Flux 0 or π in the Hubbard model on the two-leg ladder

Spin-½ electrons move on an infinite one-dimensional lattice with sites A and B in each cell. Each cell's bonds, with the far end's cell offset in brackets, are of two types:
  α (legs): A–A(1), B–B(1), with t = 1
  β (rungs): A–B, with t = 2
Each site has three bonds.

  H = −Σ_bonds t T_ij + Σ_sites U d_i,

with T_ij = Σ_σ (c†_iσ c_jσ + h.c.), n_i = n_i↑ + n_i↓ and d_i = n_i↑ n_i↓. Here U = 2. In a second model t has the opposite sign on B–B(1), in every cell. Which has the lower ground-state energy per site e, at n = 1/4, 1/2, 3/4, 1 and 5/4 electrons per site?

Bounds are rounded outwards (lower ones down, upper ones up), and a tiny safety margin can shift even round values. Gaps come from the printed numbers.

Only the product of signs around a ring matters. The mean diagonal element of the k-th power of the matrix −t_ij sums closed walks of k steps. For k = 2 to 6 it is 6, 0, 70, 0 and 924 in the first model, and 6, 0, 38, 0 and 252 in the second, so rings of four sites tell them apart.

Lower bounds come from Anderson's argument. In a symmetry-averaged state equivalent terms have equal means, so one cell of H − μ Σ n_i has the same mean as any cluster operator h with the same total coefficient for each type of term. That mean is at least the lowest level of h over all particle numbers. All sites are equivalent. In the second model the symmetries may change signs of c, so within a type a hopping on a reversed bond counts with a minus sign. The coefficients are optimized on the sites A0 B0 A1 B1, and then on A0 B0 A1 B1 A2 B2 A3 B3, there with T_ij and S_i·S_j allowed on further pairs (S_i the spin at i), in 4 s a point. Sites are named by position, so B1 is site B of cell 1. Upper bounds are from matrix-product states of bond dimension up to 56. The gap between the two is given relative to the energy that the upper bound gains over uncorrelated sites, filled at random so as to minimize just the on-site terms.

For the first model at n = 3/4, with sites numbered from 1 as listed, the coefficients on four sites, at μ = 0.444, round to
  h = −2(T_13 + T_24)/2 − 2(T_12 + T_34)/2 + 4(d_1 + d_2 + d_3 + d_4)/4 − 0.888(n_1 + n_2 + n_3 + n_4)/4.
With 0, 1, 2, … electrons the lowest levels are about 0.00, −2.22, −4.229, −4.220, −4.229, −3.66, −3.12, −0.55, 2.22. The proved minimum gives e ≥ [−4.2293 + 0.444 × 1.5]/2 ≥ −1.782.

For the second, the coefficients on four sites, at μ = −1.85, round to
  h = −T_13 + T_24 − 2(T_12 + T_34)/2 + 2(d_1 + d_3)/2 + 2(d_2 + d_4)/2 + 1.85(n_1 + n_3)/2 + 1.85(n_2 + n_4)/2.
The levels are about 0.00, −0.49, −0.978, −1.022, −1.023, 1.83, 4.72, 8.06, 11.40. The proved minimum gives e ≥ [−1.0233 − 1.85 × 1.5]/2 ≥ −1.900. A separate certificate, not shown, has less rounded coefficients, and its own minimum over all particle numbers gives −1.899.

The table's other lower bounds, including all those on 8 sites, come from separate certificates that are not shown. Unless stated otherwise, what follows uses the better lower bound in each row.
n | model | lower bound, 4 sites | lower bound, 8 sites | upper bound | uncorrelated sites | gap
1/4 | first | −1.001 | −0.976 | −0.925 | 0 | 5.5%
1/4 | second | −0.708 | −0.708 | −0.680 | 0 | 4.1%
1/2 | first | −1.893 | −1.601 | −1.529 | 0 | 4.7%
1/2 | second | −1.415 | −1.327 | −1.261 | 0 | 5.2%
3/4 | first | −1.782 | −1.756 | −1.704 | 0 | 3.1%
3/4 | second | −1.899 | −1.747 | −1.671 | 0 | 4.5%
1 | first | −1.671 | −1.591 | −1.576 | 0 | 0.95%
1 | second | −2.362 | −1.989 | −1.971 | 0 | 0.91%
5/4 | first | −1.282 | −1.256 | −1.204 | 0.500 | 3.1%
5/4 | second | −1.399 | −1.247 | −1.171 | 0.500 | 4.5%

The second energy minus the first lies, at
  n = 1/4: between −0.708 + 0.925 = 0.217 and −0.680 + 0.976 = 0.296, so the first model is lower.
  n = 1/2: between −1.327 + 1.529 = 0.202 and −1.261 + 1.601 = 0.34, so the first model is lower.
  n = 3/4: between −1.747 + 1.704 = −0.043 and −1.671 + 1.756 = 0.085, so these bounds do not decide. The trial energies differ by 0.033.
  n = 1: between −1.989 + 1.576 = −0.413 and −1.971 + 1.591 = −0.38, so the second model is lower.
  n = 5/4: between −1.247 + 1.204 = −0.043 and −1.171 + 1.256 = 0.085, so these bounds do not decide. The trial energies differ by 0.033.
The 4-site bounds already decide n = 1/4, 1/2 and 1. By continuity the two energies cross between n = 1/2 and 1.